A lower bound worked in full for HNF with N–F at 1.9 Å, (3e, 3o)

The model geometry is Cs, with these bond lengths in Å: N–F 1.34; N–H 1.04. Angle: H–N–F 101°. From there N–F is set to 1.9 Å, the pieces moving rigidly. H is the Coulomb Hamiltonian of 3 electrons in the 3 natural orbitals of a ²A″ CASSCF/def2-SVP solution, with 7 inner orbitals (6 a′, 1 a″) kept full.

Orbitals (Cs labels; main atomic weights):
1 (a′): σ(N–F); F 2p 59%, N 2p 41%
2 (a″): N 2pπ
3 (a′): σ*(N–F); N 2p 57%, F 2p 39%

With E_pq = Σ_σ a†_pσ a_qσ, and leaving out the constant energy of the nuclei and inner orbitals, H = Σ h_pq E_pq + ½ Σ (pq|rs)(E_pq E_rs − δ_qr E_ps). The integrals below, rounded to whole millihartrees (mEh), define this finite model, whose lower bounds say nothing about the continuum. Those not related to them by permutation symmetry are zero.
h₁₁ = −1510, h₂₂ = −1404, h₃₃ = −1329, h₁₃ = 21
(11|11) = 572, (22|22) = 702, (33|33) = 606, (11|22) = 421, (11|33) = 574, (22|33) = 493
(12|12) = 15, (13|13) = 256, (23|23) = 23
(11|13) = 100, (12|23) = −16, (13|22) = −171, (13|33) = 42

Enclose its lowest doublet energy E by a trial state and a certificate short enough to check.

Energy bounds are rounded outwards (lower ones down, upper ones up), and floors on eigenvalues and the certificate's constant are rounded down. Gaps come from the printed energies.

The determinant Φ with occupations |210⟩ has E₀ = 2h₁₁ + h₂₂ + (11|11) + 2(11|22) − (12|12) = −3025. These orthogonal functions have its spin:
E₃₁²Φ/2, with coupling to Φ (13|13) = 256, lies −2h₁₁ + 2h₃₃ − (11|11) + (33|33) − 2(11|22) + 2(22|33) + (12|12) − (23|23) = 532 above it
E₃₂E₂₁Φ, with squared norm 2 and coupling to Φ h₁₃ + (11|13) + (12|23) + (13|22) = −66
On Φ and these, H − E₀ has the lower triangle [0; 256, 532; −66, −76, 315]. The coefficients 1, −0.39, 0.07 give E ≤ −3025 − 122.3097/1.1619 ≤ −3130.26. Full CI, which is numerically exact, gives E ≤ −3132.801, so the correlation energy E₀ − E is 107.801 mEh.

On 3 electrons, H is a sum over pairs of K = (h + h′)/2 + v, where h and h′ act on the pair's two electrons and v is their repulsion. A doublet has on average 1.5 singlet and 1.5 triplet pairs. Each costs at least K's lowest eigenvalue for its spin (the D condition). The normalized pair 11 has 2×(−1510)/2 + 572 = −938.0, and 12 has (−1510 − 1404)/2 + 421 ± 15. Here are K's blocks, as rounded lower triangles, each with a floor on its eigenvalues that was proved by exact elimination.
Singlet 11, 13, 22, 33: [−938.0; 156.3, −589.5; 15.0, −22.6, −702.0; 256.0, 74.2, 23.0, −723.0] ≥ −1124.3
Singlet 12, 23: [−1021.0; −176.5, −850.5] ≥ −1131.8
Triplet 12, 23: [−1051.0; 144.5, −896.5] ≥ −1137.7
Triplet 13: −1101.5
So E ≥ −1.5×1131.8 − 1.5×1137.7 ≥ −3404.3, a gap of 252% of the correlation energy.

Holes give the Q condition. The full shell has the Fock elements F₁₁ = −1510 + 572 + 2×421 − 15 + 2×574 − 256 = 781, F₂₂ = −1404 + 702 + 2×421 − 15 + 2×493 − 23 = 1088, F₃₃ = −1329 + 606 + 2×574 − 256 + 2×493 − 23 = 1132 and F₁₃ = −163, and the energy tr(h + F) = −1242. Its 3 holes have −F for h and the same repulsion, and form 1.5 singlet and 1.5 triplet pairs.
Singlet 11, 13, 22, 33: [−209.0; 256.7, −126.5; 15.0, −22.6, −386.0; 256.0, 174.7, 23.0, −526.0] ≥ −671.5
Singlet 12, 23: [−498.5; −105.5, −594.0] ≥ −662.1
Triplet 12, 23: [−528.5; 73.5, −640.0] ≥ −676.6
Triplet 13: −638.5
So E ≥ −1242 − 1.5×671.5 − 1.5×676.6 ≥ −3264.2, a gap of 122%.

Subtracting squares first does better. Let γ_pq = ⟨E_pq⟩ and Γ_pq,rs = Σ_στ ⟨a†_pσ a†_qτ a_sτ a_rσ⟩ = Γ_qp,sr = Γ_rs,pq in a real state, so that ⟨H⟩ = Σ h_pq γ_pq + ½ Σ (pr|qs) Γ_pq,rs. ‖B‖² is ⟨B†B⟩ summed over any spin components, P†_pq = a†_p↑a†_q↓ + a†_q↑a†_p↓ (one term if p = q), and σ_pq = a†_p σ a_q with Pauli's matrices.
s₁ = ‖P†₁₁ + 0.77P†₁₃ + 0.42P†₃₃‖² = 2.3622 − 1.5929γ₁₁ − 0.7693γ₃₃ − 2.1868γ₁₃ + 0.5Γ₁₁,₁₁ + 0.5929Γ₁₃,₁₃ + 0.5929Γ₁₃,₃₁ + 0.0882Γ₃₃,₃₃ + 1.54Γ₁₁,₁₃ + 0.42Γ₁₁,₃₃ + 0.6468Γ₁₃,₃₃
s₂ = ‖σ₁₃ − 0.38σ₃₁ + 0.33σ₃₃ + 0.18σ₂₂‖² = 0.4332γ₁₁ + 0.0972γ₂₂ + 3.3267γ₃₃ − 0.7524γ₁₃ − 2.2888Γ₁₃,₁₃ − 1.1444Γ₁₃,₃₁ − 0.0972Γ₂₂,₂₂ − 0.1188Γ₂₃,₂₃ − 0.2376Γ₂₃,₃₂ − 0.3267Γ₃₃,₃₃ + 2.28Γ₁₁,₃₃ − 0.4464Γ₁₂,₂₃ − 0.2232Γ₁₂,₃₂ − 1.2276Γ₁₃,₃₃

In ⟨H⟩ − 260.1s₁ − 30.2s₂, these coefficients change:
constant: −2.3622×260.1 ≥ −614.41
γ₁₁: −1510 + 1.5929×260.1 − 0.4332×30.2 ≈ −1108.77
γ₂₂: −1404 − 0.0972×30.2 ≈ −1406.94
γ₃₃: −1329 + 0.7693×260.1 − 3.3267×30.2 ≈ −1229.37
γ₁₃: 42 + 2.1868×260.1 + 0.7524×30.2 ≈ 633.51
Γ₁₁,₁₁: 286 − 0.5×260.1 = 155.95
Γ₁₃,₁₃: 574 − 0.5929×260.1 + 2.2888×30.2 ≈ 488.91
Γ₁₃,₃₁: 256 − 0.5929×260.1 + 1.1444×30.2 ≈ 136.35
Γ₂₂,₂₂: 351 + 0.0972×30.2 ≈ 353.94
Γ₂₃,₂₃: 493 + 0.1188×30.2 ≈ 496.59
Γ₂₃,₃₂: 23 + 0.2376×30.2 ≈ 30.18
Γ₃₃,₃₃: 303 − 0.0882×260.1 + 0.3267×30.2 ≈ 289.93
Γ₁₁,₁₃: 200 − 1.54×260.1 ≈ −200.55
Γ₁₁,₃₃: 256 − 0.42×260.1 − 2.28×30.2 ≈ 77.9
Γ₁₂,₂₃: −32 + 0.4464×30.2 ≈ −18.52
Γ₁₂,₃₂: −342 + 0.2232×30.2 ≈ −335.26
Γ₁₃,₃₃: 84 − 0.6468×260.1 + 1.2276×30.2 ≈ −47.16
Sharing each, unrounded, among its equal moments gives new integrals, and a new K.
Singlet 11, 13, 22, 33: [−796.87; 82.17, −543.81; 15.00, −22.63, −699.06; 77.90, 190.63, 23.00, −649.52] ≥ −830.64
Singlet 12, 23: [−821.85; −18.51, −791.39] ≥ −830.60
Triplet 12, 23: [−851.85; −0.01, −851.74] ≥ −851.86
Triplet 13: at least −816.51
So E ≥ −614.41 − 1.5×830.64 − 1.5×851.86 = −3138.16, a gap of 5.0%, and with the short trial state −3138.16 ≤ E ≤ −3130.26.

What each square buys, with the weights optimized afresh each time:
square | E ≥ with those up to it | E ≥ with all but it
s₁ | −3166.1 | −3405
s₂ | −3138.2 | −3166.1

A semidefinite program over all squares of aa, a†a† and a†a (DQG) certifies −3136.43 (a gap of 3.4%, in 0.04 s). Adding T1 and T2′, the sums of two squares of cubic operators whose three-electron terms cancel, gives −3132.802 (exact but for rounding).